A moment bootstrap for the Emery model on the CuO₂ plane

Spin-½ holes move on an infinite two-dimensional lattice with sites A, B and C in each cell. A is copper, and the rest oxygen. Each cell's bonds, with the far end's cell offset in brackets, are A–B, A–C, B–A(1,0), C–A(0,1). Coordination numbers are 4 for A, and 2 for B and C.

  H = −Σ_bonds t T_ij + Σ_sites [U d_i + ε n_i],

with T_ij = Σ_σ (c†_iσ c_jσ + h.c.), n_i = n_i↑ + n_i↓ and d_i = n_i↑ n_i↓. Here t = 1; U = 8, ε = 0 on A; U = 3, ε = 4 on B and C. There are n = 4/9 holes per site, or 4/3 per cell, and e is the ground-state energy per site. Which families of operators raise the lower bound on e most?

Bounds on e are rounded outwards (lower ones down, upper ones up). Gaps and percentages come from the rounded bounds.

For any operators O_a, the matrix ⟨O_a† O_b⟩ is positive semidefinite. The expectation values (moments) of a ground state averaged over the symmetries of H obey this. So the least energy of all symmetric moments that do, and that have the given density, is a lower bound, which a sum of squares certifies. Sites are named by position, so B10 is site B of cell (1,0). The equations of motion
  [c↑(A11), H] = −[c↑(B01) + c↑(C10) + c↑(B11) + c↑(C11)] + 8 n↓(A11) c↑(A11),
  [c↑(B00), H] = −[c↑(A00) + c↑(A10)] + 4 c↑(B00) + 3 n↓(B00) c↑(B00)
suggest which O to try.

Positive density matrices on single bonds, kept throughout, give e ≥ −0.4406. At that optimum the amplitudes g = ⟨c†_i↑ c_j↑⟩ around site A have Σg² = 4 × 0.2224² ≈ 0.198, within Pauli's limit ⟨n↑⟩(1 − ⟨n↑⟩) = 0.418 × 0.582 ≈ 0.243. Operators are taken from windows: those of radius 0 to 5, counted in bonds, around the site B00 hold 1, 3, 9, 15, 31 and 41 sites. Taking as O every c_i and c†_i in the largest window gives −0.3393. That optimum has Σg² = 4 × 0.177² ≈ 0.125. The site is empty, spin up, spin down or doubly occupied with probabilities 0.1054, 0.44245, 0.44245 and 0.0097, for which Cauchy–Schwarz allows 0.44245(√0.1054 + √0.0097)² ≈ 0.079, so no state has these moments. Adding b_iσ = (2n_i,−σ − 1)c_iσ gives −0.2120. With windows of radius 0, 1, 2, 3 and 5 this bound is −0.4406, −0.3718, −0.2310, −0.2135 and −0.2120.

Upper bounds come from trial states. Uncorrelated sites, filled at random so as to minimize just the on-site terms, have energy 4/9. A Hartree–Fock state (local spins up to 0.38, a net spin of 0.11 per site) gives e ≤ 0.0329. Separate strips holding 11/12 of the bonds, in matrix-product states of bond dimension 120, give e ≤ −0.0060. A gap is the distance from a lower bound to −0.0060, relative to the energy 4/9 + 0.0060 ≈ 0.4504 gained over the uncorrelated sites.

Each round now tries every remaining family and keeps the best. One-site operators fill the window of radius 3, and the others that of radius 2, which has 8 bonds. Here a pair i, j is a bond; a triple i, j, k is any three connected sites; l is two bonds from i; ñ_i = n_i − 1; S is the spin. Adjoints and all spin components are included. The 4-site ρ is the density matrix of the sites B01 C10 A11 B11. A ground state also has ⟨[H, O]⟩ = 0, which is tried for number-conserving O of low degree whose equation needs no new moments. Trials above a size limit were skipped. Each entry is the rise of the rounded lower bound, in percent of the distance 0.2060 from −0.2120 to the upper bound, and 0 stands for anything under 0.05.
family | new moments at first | round 1 | round 2 | round 3 | round 4 | round 5 | round 6
{n_i, n_i², S_i, c†_i c_j} | 154 | 30.6 | 0 | 0 | 0 | 0.1 | 0.1
{c_i c_i, c_i c_j} | 51 | 26.5 | 0.1 | 0 | 0 | 0 | 0
ñ_i c_j | 173 | 27.5 | 1.5 | 0.8 | 0.8 | kept | kept
S_i c_j | 194 | 57.4 | kept | kept | kept | kept | kept
c†_i c_j c_j | 173 | 0.6 | 0.9 | 0.5 | 0.4 | not tried | not tried
S_i S_j | 24 | 0 | 0 | 0 | 0 | 0 | 0
{c†_i b_j, b†_i b_j} | 213 | 0.4 | 0 | 0 | 0 | not tried | not tried
S_i b_j | 194 | 43.1 | 2.2 | kept | kept | kept | kept
c†_i c_j c_k | 1237 | 15.2 | not tried | not tried | not tried | not tried | not tried
c_i c_j c_k | 130 | 0 | 0 | 0 | 0 | 0 | 0
S_i c_l | 352 | 1.0 | 0.7 | 1.2 | kept | kept | kept
4-site ρ | 464 | 37.9 | 1.1 | 0.4 | 0.7 | not tried | not tried
⟨[H, O]⟩ = 0 | 0 | 23.3 | 1.3 | 1.0 | 0.8 | 0.6 | kept
Most of what S_i b_j offered in round 1 is also supplied by S_i c_j. Most of what 4-site ρ offered in round 1 is also supplied by S_i c_j.

In the ladder each row adds to those above it. The last columns are some uncertified means at one optimum. Sums and limits use their unrounded values.
added | moments | largest matrix | seconds for this solve alone | lower bound | gap | d_i on A | d_i on B and C | n_i on B and C | T_ij | S_i·S_j | Σg² | its Cauchy–Schwarz limit
bonds only | 14 | 4 | <0.1 | −0.4406 | 96% | 0.027 | 0.005 | 0.249 | 0.890 | −0.039 | 0.198 | 0.141
c_i | 58 | 41 | <0.1 | −0.3393 | 74% | 0.010 | 0.003 | 0.215 | 0.708 | −0.079 | 0.125 | 0.079
b_i | 164 | 82 | 0.3 | −0.2120 | 46% | 0.013 | 0.005 | 0.225 | 0.643 | −0.084 | 0.103 | 0.096
S_i c_j | 358 | 98 | 0.8 | −0.0937 | 19% | 0.056 | 0.003 | 0.214 | 0.615 | −0.064 | 0.095 | 0.155
S_i b_j | 615 | 114 | 2 | −0.0891 | 18% | 0.057 | 0.004 | 0.214 | 0.614 | −0.065 | 0.094 | 0.155
S_i c_l | 1171 | 140 | 6 | −0.0866 | 18% | 0.056 | 0.004 | 0.214 | 0.612 | −0.066 | 0.093 | 0.155
ñ_i c_j | 1473 | 156 | 7 | −0.0849 | 18% | 0.057 | 0.005 | 0.213 | 0.610 | −0.066 | 0.093 | 0.155
⟨[H, O]⟩ = 0 | 1473 | 156 | 9 | −0.0836 | 17% | 0.057 | 0.004 | 0.210 | 0.603 | −0.066 | 0.091 | 0.152
{n_i, n_i², S_i, c†_i c_j} | 1593 | 156 | 6 | −0.0833 | 17% | 0.057 | 0.004 | 0.210 | 0.604 | −0.065 | 0.091 | 0.153

From the bound −0.0833 after round 6, leaving out c_i costs 0.0513; b_i costs 0.0267; S_i c_j costs 0.0226; S_i b_j costs 0.0037; S_i c_l costs 0.0025; ñ_i c_j costs 0.0016; ⟨[H, O]⟩ = 0 costs 0.0013; {n_i, n_i², S_i, c†_i c_j} costs 0.0003.

The gap 0.0773 of the best bound splits among the terms of H by the difference of their uncertified means:
term | coefficient per site | mean in the bound | in the best trial state | part of the gap
d_i on A | 8/3 | 0.0571 | 0.0546 | −0.007
d_i on B and C | 2 | 0.0044 | 0.0052 | 0.002
n_i on B and C | 8/3 | 0.2104 | 0.2055 | −0.013
T_ij | −4/3 | 0.6041 | 0.5326 | 0.095

Result: −0.0833 ≤ e ≤ −0.0060, a gap of 17%. The best mean-field energy found, 0.0329, is too high by 0.0389 to 0.1162.